A donor and its image at an impenetrable interface

Let r₁ and r₂ be the distances from z = −0.5 and z = 0.5 on the axis. An electron is kept to z > 0, with ψ = 0 on the boundary and H = −½∇² + 0.25/r₁ − 1/r₂ (its own image is neglected), in effective atomic units. Enclose E, the lowest level that is even in y, in the continuum (y, z) plane.

Bounds are rounded outwards (lower ones down, upper ones up), as are the least and greatest ratios before they are added. Gaps come from the printed numbers.

Removing the wall and the repulsion gives E ≥ −2.

With ξ, η = (r₁ ± r₂) and ψ = f(ξ)g(η), 2r₁r₂(H − ε)ψ/ψ = α(ξ) + β(η), where
  αf = (1 − ξ²)f″ − ξf′ − (½εξ² + 0.75ξ)f,
  βg = (η² − 1)g″ + ηg′ + (½εη² − 1.25η)g.
For positive f and g that vanish at the wall, min α + min β ≥ 0 proves E ≥ ε, and max α + max β ≤ 0 proves E ≤ ε, since (H − ε)ψ/ψ then has one sign (Barta). Write ε = −p²/0.5. Put t = (ξ − 1)/(ξ + 1) in f and η = 1 − t in g, with derivatives in t from now on. The form f = e^(−pξ)(ξ + 1)^σ u(t), with σ = 0.375/p − 0.5, keeps α bounded. When a quotient's numerator and denominator are expanded in t^j(1 − t)^(n − j), it is a weighted mean of the ratios of their coefficients.

At p = 0.715:
  81796αu = −(81796t − 163592t² + 81796t³)u″ − (40898 − 393524.56t + 118690t²)u′ + (37952.3001 + 952t)u,
  u = 1,
  α = (37952.3001 + 952t)/81796,
  with ratios 37952.3001/81796 ≈ 0.4640, 38904.3001/81796 ≈ 0.4756.
  βg = −(2t − t²)g″ − (1 − t)g′ − (1.761225 − 2.27245t + 0.511225t²)g, and a finite β needs g″(1) = 0,
  g = (1 − t)(113 − 34t + 16t² − 2t³ + 3t⁴ − 2t⁵ + t⁶) = 113 − 147t + 50t² − 18t³ + 5t⁴ − 5t⁵ + 3t⁶ − t⁷,
  β = (−52.018425 + 16.6685t + 6.788675t² − 74.7367t³ + 154.991825t⁴ − 138.63775t⁵ + 41.1602t⁶ + 3.2949t⁷ − 0.511225t⁸)/(113 − 34t + 16t² − 2t³ + 3t⁴ − 2t⁵ + t⁶),
  with ratios −52.018425/113 ≈ −0.4603, −399.4789/870 ≈ −0.4592, −1333.047725/2942 ≈ −0.4531, −2596.99795/5708 ≈ −0.4550, −3174.7538/6953 ≈ −0.4566, −2459.89825/5448 ≈ −0.4515, −1196.816375/2683 ≈ −0.4461, −342.75/760 ≈ −0.4510, −43/95 ≈ −0.4526.
Since 0.463 − 0.461 > 0, E ≥ −1.0225.

At p = 0.707:
  499849αu = −(499849t − 999698t² + 499849t³)u″ − (249924.5 − 2382869.972t + 719372.5t²)u′ + (220755.265801 + 7138t)u,
  u = 181 − t,
  α = (40206627.609981 − 1311647.237801t + 712234.5t²)/[499849(181 − t)],
  with ratios 40206627.609981/90472669 ≈ 0.44441, 79101607.982161/180445489 ≈ 0.43837, 39607214.87218/89972820 ≈ 0.44021.
  βg = −(2t − t²)g″ − (1 − t)g′ − (1.749849 − 2.249698t + 0.499849t²)g,
  g = (1 − t)(113 − 34t + 16t² − 2t³ + 3t⁴ − 2t⁵ + t⁶) = 113 − 147t + 50t² − 18t³ + 5t⁴ − 5t⁵ + 3t⁶ − t⁷,
  β = (−50.732937 + 13.71074t + 9.029747t² − 75.510268t³ + 155.253473t⁴ − 138.75151t⁵ + 41.251208t⁶ + 3.249396t⁷ − 0.499849t⁸)/(113 − 34t + 16t² − 2t³ + 3t⁴ − 2t⁵ + t⁶),
  with ratios −50.732937/113 ≈ −0.44896, −392.152756/870 ≈ −0.45075, −1315.517309/2942 ≈ −0.44715, −2574.450718/5708 ≈ −0.45103, −3158.281352/6953 ≈ −0.45423, −2453.41393/5448 ≈ −0.45033, −1195.735655/2683 ≈ −0.44567, −342.75/760 ≈ −0.45099, −43/95 ≈ −0.45263.
Since 0.4445 − 0.4456 < 0, E ≤ −0.9996.

Polynomials fitted to flatten α and β do better, and are checked exactly. Numerical solutions guide the fits and each ε. The ranges are taken at ε ≈ E, and gaps are relative to the free level's binding 2 for charge 1. Degree 2 was dropped as too coarse.
degree | range of α | range of β | lower | upper | relative gap | seconds
3 | 3.6e-5 | 0.27 | −1.24 | −0.76 | 0.24 | 0.1
4 | 7.2e-6 | 0.076 | −1.08 | −0.94 | 0.070 | 0.1
6 | 3.6e-7 | 0.0027 | −1.0127 | −1.0078 | 0.0025 | 0.1
8 | 2.3e-8 | 9.5e-5 | −1.01042 | −1.01025 | 8.5e-5 | 0.1
11 | 5.4e-10 | 5.7e-7 | −1.01033830 | −1.01033729 | 5.1e-7 | 0.2
α and β approach the separation constants 0.4536 and −0.4536 (uncertified).

Varying the nucleus's z:
nucleus's z | lower | upper
0.35 | −0.5049 | −0.5048
0.45 | −0.8497 | −0.8496
0.5 | −1.0104 | −1.0103
0.7 | −1.4639 | −1.4638